Order of two Bloch levels at Γ in a simple cubic lattice with space group Pa3̄

A particle in the infinite continuum has H = −∇² + V, with

V = 5 C₁
C₁ = cos 2x sin 2y sin z + cyclic

Lengths are in units of a/2π and energies of (2πħ/a)²/2m, for a cube of side a. Reciprocal vectors G = (h, j, l) have integer entries, and |G|² = h² + j² + l².

At Bloch vector k = (0, 0, 0), sector A is even under (x, y, z) → (−x + π, −y, z + π) and (−x, −y, −z), and odd under (−x + π, y + π, z). Sector B is even under (x, −y + π, z + π) and (x + π, y, −z + π), and odd under (−x + π, y + π, z). Bound their lowest levels, E_A and E_B, and Δ = E_B − E_A. “+ cyclic” adds the two images, under x → y → z → x, of all the terms before it in its sum.

Bounds are rounded outwards (lower ones down, upper ones up), and each term in a sum's upper bound is rounded up. Percentages, and bounds on Δ for this V, come from the printed numbers.

Term by term V ≥ −(5×3) = −15, and subdividing the cell proves V ≥ v = −6.97.

Sector A has symmetrized waves of kinetic energy 1, 2, 2, …, of which six are needed.

function | kinetic energy t | mean square
f₁ = cos y | 1 | 1/2
f₂ = cos 2x sin y sin z | 6 | 1/8
f₃ = sin x cos y sin 2z | 6 | 1/8
f₄ = sin 2x sin 2y cos 2z | 12 | 1/8
f₅ = cos 2x sin 3y sin z | 14 | 1/8
f₆ = sin x cos 3y sin 2z | 14 | 1/8

C₁f₁ = (1/2) f₂ + (1/2) f₃ + (1/2) f₄ + (1/2) f₅ + (1/2) f₆
Vf₁ = 2.5 f₂ + 2.5 f₃ + 2.5 f₄ + 2.5 f₅ + 2.5 f₆

So f₁ has energy θ = 1, and squared couplings (after normalization) w₂ = 2.5²/4 = 1.5625, w₃ = 2.5²/4 = 1.5625, w₄ = 2.5²/4 = 1.5625, w₅ = 2.5²/4 = 1.5625 and w₆ = 2.5²/4 = 1.5625. W = V − v is nonnegative with mean 6.97 in f₁, so Cauchy–Schwarz gives W ≥ |Wf₁⟩⟨Wf₁|/⟨f₁, Wf₁⟩ (Aronszajn). This rank-one term lifts the lowest level of −∇² + v from −5.97 to at least E, for any E between that and the next level, −4.97, at which Σ w/(t + v − E) ≤ 6.97²/(E + 5.97) − 6.97. At E = −4.98 the left side is 3.125/4.01 + 1.5625/10.01 + 3.125/12.01 ≤ 0.780 + 0.157 + 0.261 = 1.198 and the right is at least 42.101, so E_A ≥ −4.98. V averages 0 in f₂, so f₁ + u f₂ has energy (1 + 1.25 u + 1.5 u²)/(1 + 0.25 u²), and u = −0.47 gives E_A ≤ 0.71.

Sector B starts at t = 1, 2, 3, …, of which seven are needed.

function | t | mean square
g₁ = sin y | 1 | 1/2
g₂ = cos 2x cos y sin z | 6 | 1/8
g₃ = sin x sin y sin 2z | 6 | 1/8
g₄ = sin 2x cos 2z | 8 | 1/4
g₅ = sin 2x cos 2y cos 2z | 12 | 1/8
g₆ = cos 2x cos 3y sin z | 14 | 1/8
g₇ = sin x sin 3y sin 2z | 14 | 1/8

C₁g₁ = (1/2) g₂ − (1/2) g₃ + (1/2) g₄ − (1/2) g₅ − (1/2) g₆ + (1/2) g₇
Vg₁ = 2.5 g₂ − 2.5 g₃ + 2.5 g₄ − 2.5 g₅ − 2.5 g₆ + 2.5 g₇

Here θ = 1, and w₂ = 2.5²/4 = 1.5625, w₃ = 2.5²/4 = 1.5625, w₄ = 2.5²/2 = 3.125, w₅ = 2.5²/4 = 1.5625, w₆ = 2.5²/4 = 1.5625 and w₇ = 2.5²/4 = 1.5625. Now W has mean 6.97, and E = −4.98 lies between −5.97 and −4.97. The sum is 3.125/4.01 + 3.125/6.01 + 1.5625/10.01 + 3.125/12.01 ≤ 0.780 + 0.520 + 0.157 + 0.261 = 1.718, against 6.97²/0.99 − 6.97 ≥ 42.101, so E_B ≥ −4.98. V averages 0 in g₄, so g₁ + u g₄ has energy (1 + 2.5 u + 4 u²)/(1 + 0.5 u²), and u = −0.34 gives E_B ≤ 0.58.

So far −5.69 ≤ Δ ≤ 5.56, which leaves the order open. Now let P project on a sector's n functions of least kinetic energy, listed above or not. Ritz's upper bound ignores the rest. Schur's lower bound keeps the couplings to them, but lowers V to −6.97 among them. Aronszajn's lowers W = V + 6.97 ≥ 0 to WP(PWP)⁻¹PW, and also bounds the second level, which Temple's inequality needs.

sector | n | Ritz (upper) | Schur | Aronszajn | Temple | (upper − best lower)/splitting | time
A | 1 | 1.00 | −4.98 | −4.98 | no bound | 1873% | 5 ms
A | 3 | 1.00 | −4.29 | −4.01 | no bound | 1569% | 5 ms
A | 7 | 0.78 | −2.28 | −1.77 | no bound | 799% | 6 ms
A | 19 | 0.42 | −0.42 | −0.29 | no bound | 222% | 10 ms
A | 43 | 0.044 | −0.030 | −0.022 | −8.390 | 21% | 16 ms
A | 100 | −0.0001 | −0.0049 | −0.0047 | −0.8333 | 1.4% | 38 ms
A | 224 | −0.003938 | −0.004001 | −0.004000 | −0.022772 | 0.019% | 0.2 s
B | 1 | 1.00 | −4.98 | −4.98 | no bound | 1873% | 4 ms
B | 3 | 1.00 | −2.98 | −2.98 | no bound | 1247% | 4 ms
B | 7 | 1.00 | −2.58 | −1.91 | no bound | 911% | 5 ms
B | 16 | 0.07 | −0.66 | −0.56 | −26.99 | 197% | 6 ms
B | 38 | −0.273 | −0.345 | −0.338 | −1.737 | 20% | 12 ms
B | 86 | −0.3178 | −0.3246 | −0.3243 | −0.5403 | 2.0% | 32 ms
B | 193 | −0.32311 | −0.32328 | −0.32328 | −0.33245 | 0.053% | 0.1 s
B | 263 | −0.323227 | −0.323260 | −0.323260 | −0.325522 | 0.010% | 0.2 s

Hence −0.319322 ≤ Δ ≤ −0.319227, and B is lower. The table's percentages take the splitting as 0.3192745. Among all the levels at this k (uncertified), E_B is shared by bands 2 to 4.

First-order perturbation theory gives Δ = 0, missing the splitting. Second order gives 1 − 3.125/5 − 1.5625/11 − 3.125/13 ≈ −0.0074 for A, which is provably too low, by about 1.1% of |Δ|. For B it gives 1 − 3.125/5 − 3.125/7 − 1.5625/11 − 3.125/13 ≈ −0.4539, which is provably too low, by about 41% of |Δ|.

With λV in place of V, the two unrounded second-order sums predict Δ ≈ −0.4464 λ².

λ | predicted | certified Δ
−1 | −0.446 | [−0.320, −0.319]
0.25 | −0.0279 | [−0.0274, −0.0273]
0.5 | −0.112 | [−0.104, −0.103]
1 | −0.446 | [−0.320, −0.319]
2 | −1.79 | [−0.136, −0.133]
4 | −7.14 | [−0.047, 0.010]